Closed-walk bounds for the Kitaev model on the martini lattice, K = (1, 1)

Spins 1/2, with their three Pauli matrices Γ, sit on the infinite martini lattice (a honeycomb lattice with every other site replaced by a triangle). Its 2D cell has four sites (A1 to A3, B), and B(0,−1) is B shifted by (0,−1) cells. Each cell's six bonds form two symmetry classes:
class 1, K₁ = 1: A1–A2, A1–A3, A2–A3 (making triangles)
class 2, K₂ = 1: A1–B(0,−1), A2–B(−1,0), A3–B (making three-arm stars)
A site uses a different Γ for each of its bonds in H = Σ K ΓᵢΓⱼ. Bound the ground-state energy per site, e, without assuming a flux sector.

Bounds are rounded outwards (lower ones down, upper ones up), and any percentage after “over” down. Gaps come from the printed bounds.

Kitaev's mapping turns H into free Majorana fermions with conserved bond signs uᵢⱼ = −uⱼᵢ = ±1. For the best signs, e = −⟨|ε|⟩/2, averaged over the eigenvalues ε of Mᵢⱼ = iKuᵢⱼ. Row sums show |ε| ≤ 3. The moments μₙ = ⟨εⁿ⟩ count closed walks, and odd loops cancel against their reverses. Let w₁, w₂ be the mean product of iu around these loops, from −1 (π flux) to 1:
w₁: A1–A2–A3–B–A2(1,0)–A1(1,0)–B(1,−1)–A3(1,−1)–A2(1,−1)–B(0,−1), three decagons a cell
w₂: A1–A2–A3–B–A2(1,0)–A3(1,0)–A1(1,0)–B(1,−1)–A3(1,−1)–A1(1,−1)–A2(1,−1)–B(0,−1), one dodecagon a cell
With ΣK² = 3 at A1 and 3 at B,
  μ₂ = 3
  μ₄ = 15
  μ₆ = 171/2
  μ₈ = 519
  μ₁₀ = 3273 + 15w₁
  μ₁₂ = 42369/2 + 342w₁ + 6w₂
  μ₁₄ = 139737 + 4914w₁ + 147w₂

Cauchy–Schwarz gives e ≥ −√μ₂/2 ≥ −0.8661. An even polynomial that touches t = |ε| from above at 1 and 5/2 uses more:
  1475 + 2211t² − 272t⁴ + 16t⁶ − 3430t = (t − 1)²(2t − 5)²(59 + 28t + 4t²) ≥ 0.
Averaging gives 3430⟨|ε|⟩ ≤ 5396 for any flux. So e ≥ −1349/1715 > −0.7866.

For a trial sector, take u = 1 along each bond as listed. Then w₁ = 1 and w₂ = −1, and this sector has μ₄ = 15 and μ₆ = 171/2. Hölder's inequality gives e ≤ −√(μ₂³/μ₄)/2 ≤ −0.6708, and polynomials under |ε| of degree 8, 12, 16, 20 and 60 give −0.7230, −0.7462, −0.7524, −0.7556 and −0.7618. An uncertified band sum is −0.7627.

Any even polynomial above |ε| on [0, 3] bounds e from below once every loop is given its worst flux. A linear program picks one of each degree, and Sturm's theorem checks it. The last two columns describe the uncertified optimum, and like the gap they use the loop relations.
degree | loop types | e ≥ | with loop relations | relative gap to −0.7618 | touches at t | w₁, w₂
2 | 0 | −0.8661 | −0.8661 | 14% | 1.7 | –
4 | 0 | −0.8204 | −0.8204 | 7.7% | 1.4, 3.0 | –
6 | 0 | −0.7860 | −0.7860 | 3.2% | 0.9, 2.4 | –
8 | 0 | −0.7791 | −0.7791 | 2.3% | 0.8, 2.3, 3.0 | –
10 | 1 | −0.7734 | −0.7734 | 1.5% | 0.7, 2.0, 2.6 | 1
12 | 2 | −0.7719 | −0.7719 | 1.3% | 0.7, 1.9, 2.5, 3.0 | 1, −1
14 | 2 | −0.7693 | −0.7693 | 0.98% | 0.6, 1.4, 2.2, 2.7 | 1, −1
16 | 5 | −0.7689 | −0.7682 | 0.84% | 0.5, 1.3, 2.2, 2.6, 3.0 | 1, −1
18 | 13 | −0.7684 | −0.7667 | 0.64% | 0.4, 1.1, 2.0, 2.4, 2.7 | 1, −1
20 | 23 | −0.7683 | −0.7662 | 0.58% | 0.4, 1.1, 2.0, 2.4, 2.7, 3.0 | 1, −1
The 423 loop relations at degree 20 are among the linear inequalities that follow when two loops' signs fix that of a third.

The best lower bound is the table's entry for degree 20 with loop relations, from a separate polynomial that isn't printed. So −0.7662 ≤ e ≤ −0.7618. At degree 20 with the loop relations, w₁ ≤ −0.41 would force e ≥ −0.7617, so over 29% of those decagons have zero flux. The 0.0044 between the bounds is too wide for this energy argument to fix the sign of w₁ or w₂.